Ternary alloy on the triangular lattice: how to share the energy among clusters

The infinite triangular lattice consists of the integer points (x, y), with metric R² = x² + xy + y². Each site holds an atom X, Y or Z. An X or Y has the energy −μ, and a pair of them has V, labelled by its symmetry class and species. Z has no energy.

class | R² | example | pairs per site
1 | 1 | (0,0) to (1,0) | 3

Bound the ground-state energy per site, E₀, for (V₁_XX, V₁_YY, V₁_XY, μ_X, μ_Y) = (4, 3, 1, 5, 6), (4, 3, −1, 4, 7) and (4, 1, 1, 4, 2).

With θ and P the fractions of sites and of ordered pairs that hold those species, the energy per site is E = 3V₁_XX P₁_XX + 3V₁_YY P₁_YY + 6V₁_XY P₁_XY − μ_X θ_X − μ_Y θ_Y. If a cluster's energy ε averages to E over its symmetry images, then E₀ ≥ min ε. Equal shares divide each coefficient by the number of such terms in the cluster. Optimized shares, from a linear program, move weight between terms that are congruent under the lattice's symmetries. Consistent marginals also allow differences of congruent products that are not in H, which average to zero too. Every bound is checked exactly on all states. The clusters need not be nested, and a site's letter also stands for its value.

sites | cluster | terms in θ_X, θ_Y, P₁_XX, P₁_YY, P₁_XY | states up to symmetry
3 | a (0,0), b (1,0), c (0,1) | 3, 3, 3, 3, 6 | 10
4 | a (0,0), b (1,0), c (0,1), d (1,1) | 4, 4, 5, 5, 10 | 36
6 | a (1,0), b (2,0), c (0,1), d (2,1), e (0,2), f (1,2) | 6, 6, 6, 6, 12 | 92
7 | a (1,0), b (2,0), c (0,1), d (1,1), e (2,1), f (0,2), g (1,2) | 7, 7, 12, 12, 24 | 276

The 3-site cluster can be checked by hand. The table below lists its states up to symmetry, with their sums of the terms in θ_X, θ_Y, P₁_XX, P₁_YY, P₁_XY, and their energies.
For (4, 3, 1, 5, 6), equal shares for (θ_X, θ_Y, P₁_XX, P₁_YY, P₁_XY) are (−5/3, −2, 4, 3, 1), which gives ε₁ ≥ −8/3.
For (4, 3, −1, 4, 7), equal shares are (−4/3, −7/3, 4, 3, −1), which gives ε₂ ≥ −5.
For (4, 1, 1, 4, 2), equal shares are (−4/3, −2/3, 4, 1, 1), which gives ε₃ ≥ −4/3.

abc | sums of its terms | 3ε₁ | 3ε₂ | 3ε₃
ZZZ | 0, 0, 0, 0, 0 | 0 | 0 | 0
ZZX | 1, 0, 0, 0, 0 | −5 | −4 | −4
ZZY | 0, 1, 0, 0, 0 | −6 | −7 | −2
ZXX | 2, 0, 1, 0, 0 | 2 | 4 | 4
ZXY | 1, 1, 0, 0, 1 | −8 | −14 | −3
ZYY | 0, 2, 0, 1, 0 | −3 | −5 | −1
XXX | 3, 0, 3, 0, 0 | 21 | 24 | 24
XXY | 2, 1, 1, 0, 2 | 2 | −9 | 8
XYY | 1, 2, 0, 1, 2 | −2 | −15 | 1
YYY | 0, 3, 0, 3, 0 | 9 | 6 | 3

For (4, 3, 1, 5, 6), take species Y where x − y ≡ 0 mod 3; species X for 1; otherwise species Z (3-site √3×√3 cell). Its moments (θ_X, θ_Y, P₁_XX, P₁_YY, P₁_XY) are (1/3, 1/3, 0, 0, 1/6), so E₀ ≤ −8/3. The table gives a lowest state of each cluster under equal shares, and its lower bounds. Gaps, in brackets, are relative to the ordering energy (a uniformly random configuration’s energy minus this one’s), −2/3 + 8/3 = 2. Consistent marginals gain nothing over optimized shares on these clusters. An entry “same” repeats the bound to its left.

sites | lowest state | equal | optimized
3 | ZXY | −8/3 | same
4 | YZXY | −61/20 (19%) | −8/3
6 | ZYYZZY | −3 (17%) | same
7 | XYYZXXY | −45/14 (27%) | −8/3

So E₀ = −8/3. On 4 sites equal shares pick YZXY, which, averaged over the cluster's symmetries, gives ⟨bʸ⟩ = 0 but ⟨aʸ⟩ = 1 (aˣ is 1 if a holds X, and otherwise 0), although these are congruent.

For (4, 3, −1, 4, 7), take species X where x − y ≡ 0 mod 3; otherwise species Y (3-site √3×√3 cell). Its moments are (1/3, 2/3, 0, 1/3, 1/3), so E₀ ≤ −5. Gaps, in brackets, are relative to the ordering energy, −2 + 5 = 3. Consistent marginals gain nothing over optimized shares on these clusters.

sites | lowest state | equal | optimized
3 | XYY | −5 | same
4 | XYYX | −61/10 (37%) | −5
6 | XYYXXY | −17/2 (117%) | same
7 | XYYZXXY | −87/14 (40%) | −5

So E₀ = −5. On 4 sites equal shares pick XYYX, which gives ⟨bʸcʸ⟩ = 1 but ⟨aʸbʸ⟩ = 0.

For (4, 1, 1, 4, 2), take species X where x − y ≡ 0 mod 3; otherwise species Z (3-site √3×√3 cell). Its moments are (1/3, 0, 0, 0, 0), so E₀ ≤ −4/3. Gaps, in brackets, are relative to the ordering energy, 1/3 + 4/3 = 5/3. Consistent marginals gain nothing over optimized shares on these clusters.

sites | lowest state | equal | optimized
3 | ZZX | −4/3 | same
4 | XZZX | −2 (40%) | −4/3
6 | ZXXZZX | −2 (40%) | same
7 | ZXXZZZX | −12/7 (23%) | −4/3

So E₀ = −4/3. On 4 sites equal shares pick XZZX, which gives ⟨bˣ⟩ = 0 but ⟨aˣ⟩ = 1.

The linear programs for the two largest clusters took 0.05 s on 6 sites and 0.2 s on 7 sites.